Closed-walk bounds for the Γ-matrix Kitaev model on a partly diamond-decorated star lattice, K = (1, 3, 3)

Spins 3/2, each with five anticommuting Hermitian matrices Γ that square to 1, sit on the infinite star lattice with each bond of one kind replaced by a bonded pair of sites, each joined to both its ends. Its 2D cell has twelve sites (A1 to A6, B1 to B6), and A5(−1,0) is A5 shifted by (−1,0) cells. Each cell's 21 bonds form three symmetry classes:
class 1, K₁ = 1: A1–A2, A1–A3, A2–A3, A4–A5(−1,0), A4–A6(−1,1), A5–A6(0,1) (original bonds, making triangles)
class 2, K₂ = 3: A1–B5, A1–B6, A2–B1, A2–B2, A3–B3, A3–B4, A4–B3, A4–B4, A5–B1, A5–B2, A6–B5, A6–B6 (making squares)
class 3, K₃ = 3: B1–B2, B3–B4, B5–B6 (making dimers)
A site uses a different Γ for each of its bonds in H = Σ K ΓᵢΓⱼ. Bound the ground-state energy per site, e, without assuming a flux sector.

Bounds are rounded outwards (lower ones down, upper ones up), and any percentage after “over” down. Gaps come from the printed bounds.

Kitaev's mapping turns H into free Majorana fermions with conserved bond signs uᵢⱼ = −uⱼᵢ = ±1. For the best signs, e = −⟨|ε|⟩/2, averaged over the eigenvalues ε of Mᵢⱼ = iKuᵢⱼ. Row sums show |ε| ≤ 9. The moments μₙ = ⟨εⁿ⟩ count closed walks, and odd loops cancel against their reverses. Let w₁ be the mean product of iu around these loops, from −1 (π flux) to 1:
w₁: A1–B5–A6–B6, three squares a cell
With ΣK² = 20 at A1 and 27 at B1,
  μ₂ = 47/2
  μ₄ = 1851/2 + 162w₁
  μ₆ = 79641/2 + 11907w₁
  μ₈ = 3559599/2 + 713772w₁

Cauchy–Schwarz gives e ≥ −√μ₂/2 ≥ −2.4239. An even polynomial that touches t = |ε| from above at 3 and 6 uses more:
  32076 + 6075t² − 108t⁴ + t⁶ − 26244t = (t − 3)²(t − 6)²(99 + 18t + t²) ≥ 0.
Averaging gives 26244⟨|ε|⟩ ≤ 114705 − 5589w₁, which is at most 120294, at w₁ = −1. So e ≥ −6683/2916 > −2.2919.

For a trial sector, take u = 1 along each bond as listed, but −1 on A4–A5(−1,0), A2–B1, A4–B3 and A6–B6, repeated in every cell. Then w₁ = −1, and this sector has μ₄ = 1527/2 and μ₆ = 55827/2. Hölder's inequality gives e ≤ −√(μ₂³/μ₄)/2 ≤ −2.0614, and polynomials under |ε| of degree 8, 12, 16 and 60 give −2.2418, −2.2714, −2.2804 and −2.2828. An uncertified band sum is −2.2829.

Any even polynomial above |ε| on [0, 9] bounds e from below once every loop is given its worst flux. A linear program picks one of each degree, and Sturm's theorem checks it. The last two columns describe the uncertified optimum, and unlike the others use that two loops' signs can fix a third's.
degree | loop types | e ≥ | relative gap to −2.2828 | touches at t | w₁
2 | 0 | −2.4239 | 6.2% | 4.8 | –
4 | 1 | −2.3629 | 3.5% | 4.5, 9.0 | −1
6 | 1 | −2.2912 | 0.37% | 3.0, 6.2 | −1
8 | 1 | −2.2888 | 0.26% | 2.9, 6.1, 9.0 | −1
10 | 2 | −2.2847 | 0.083% | 2.7, 5.0, 6.3 | −1
12 | 2 | −2.2843 | 0.066% | 2.7, 4.7, 6.3, 9.0 | −1
14 | 2 | −2.2831 | 0.013% | 2.4, 3.6, 5.8, 6.5 | −1
16 | 7 | −2.2831 | 0.013% | 2.4, 3.6, 5.8, 6.5, 9.0 | −1
18 | 15 | −2.2830 | 0.0088% | 2.3, 3.4, 4.9, 6.0, 6.5 | −1

The best lower bound is the table's entry for degree 18, from a separate polynomial that isn't printed. So −2.2830 ≤ e ≤ −2.2828. At degree 18, and using that two loops' signs can fix a third's, w₁ ≥ −0.99 would force e ≥ −2.2813, so over 99% of those squares have π flux.